Intensity-dependent Rabi model with a Kerr term: can a converged truncation be trusted?

A doublet (σz = ±1, σ₊ = σ₋† = |↑⟩⟨↓|) couples to an untruncated oscillator a. In units of a's quantum,
H = a†a + 2.5σz + 0.0002a†²a² + 0.55(a√(a†a) + √(a†a)a†)(σ₊ + σ₋).
Among the states that H connects to |0,↓⟩ (no quanta), the lowest level seems to settle when a few are kept. Is that plateau the sector's ground energy?

Bounds are rounded outwards (lower ones down, upper ones up). Gaps and percentages come from the printed numbers.

a√(a†a)σ₊ annihilates |0,↓⟩, and √(a†a)a†σ₊ and √(a†a)a†σ₋ alternately generate |0,↓⟩, |1,↑⟩, |2,↓⟩, |3,↑⟩, |4,↓⟩, …. In this chain d(n) = ⟨n|H|n⟩ and β(n) = ⟨n−1|H|n⟩², counting sites from 0.
|2j,↓⟩: d(2j) = 2j − 2.5 + 0.0002(2j)(2j−1) = 0.0008j² + 1.9996j − 2.5, β(2j) = 0.3025(2j)².
|2j+1,↑⟩: d(2j+1) = (2j+1) + 2.5 + 0.0002(2j+1)(2j) = 0.0008j² + 2.0004j + 3.5, β(2j+1) = 0.3025(2j+1)².
Thus d = −2.5, 3.5, −0.4996, 5.5012, 1.5024, 7.504, 3.506, 9.5084, … and β = 0, 0.3025, 1.21, 2.7225, 4.84, 7.5625, 10.89, 14.8225, ….

Cut after sites 1, 2, 3, 4, 6 and 8, the chain gives the upper bounds −2.549999, −2.555334, −2.556514, −2.556774, −2.556872 and −2.556883.

Further along, a flat wave of alternating sign has about this energy:
n | (d(n) + d(n+1))/2 | β(n+1) | β(n+2) | mean d minus both √β
2 | 2.5008 | 2.7225 | 4.84 | −1.35
4 | 4.5032 | 7.5625 | 10.89 | −1.55
10 | 10.52 | 36.6025 | 43.56 | −2.13
20 | 20.58 | 133.4025 | 146.41 | −3.07
40 | 40.82 | 508.5025 | 533.61 | −4.83
100 | 102.5 | 3085.8025 | 3147.21 | −9.15
200 | 208.5 | 12221.3025 | 12343.21 | −13.2
400 | 432.5 | 48642.3025 | 48885.21 | −9.15

For any weight q > 0, a link can lower the energy by at most qψ(n)² + (β/q)ψ(n−1)², by a completed square. So H ≥ diag R, with R(n) = d(n) − q(n) − β(n+1)/q(n+1) and q(0) = 0. The weights q(2j) = 0.55(2j) and q(2j+1) = 0.55(2j+1) give
R(2j) = 0.0008j² + 1.9996j − 2.5 − 0.55(2j) − 0.55(2j+1) = 0.0008j² − 0.2004j − 3.05,
R(2j+1) = 0.0008j² + 2.0004j + 3.5 − 0.55(2j+1) − 0.55(2j+2) = 0.0008j² − 0.1996j + 1.85.
So the lowest energy is E ≥ R(250) = −15.6.

Now keep up to 365 sites exact. Positive Schur pivots on those sites prove each lower bound. With S = d(0) − E ≈ 10.4:
last site kept | lower (pivots) | upper (chain cut there) | gap/S | time
45 | −15.6 (tail) | −3.5 | 1.2 | 9 ms
88 | −15.60 (tail) | −6.54 | 0.87 | 10 ms
146 | −15.60 (tail) | −9.71 | 0.57 | 20 ms
213 | −15.60 (tail) | −12.00 | 0.35 | 30 ms
286 | −15.32 (tail) | −12.90 | 0.23 | 30 ms
364 | −12.9457520 | −12.9457506 | 1.3e-7 | 40 ms
(tail): set by the least R further out.

So the plateau is misleading: E lies at least 10.38 below −2.556883. The last trial state peaks on site 248, |248,↓⟩, with ⟨a†a⟩ ≈ 250 and ⟨σz⟩ ≈ −0.009, where the chain cut after site 8 has ⟨a†a⟩ ≈ 0.0218 and ⟨σz⟩ ≈ −0.978 (uncertified). The first bound is short by 26% of S.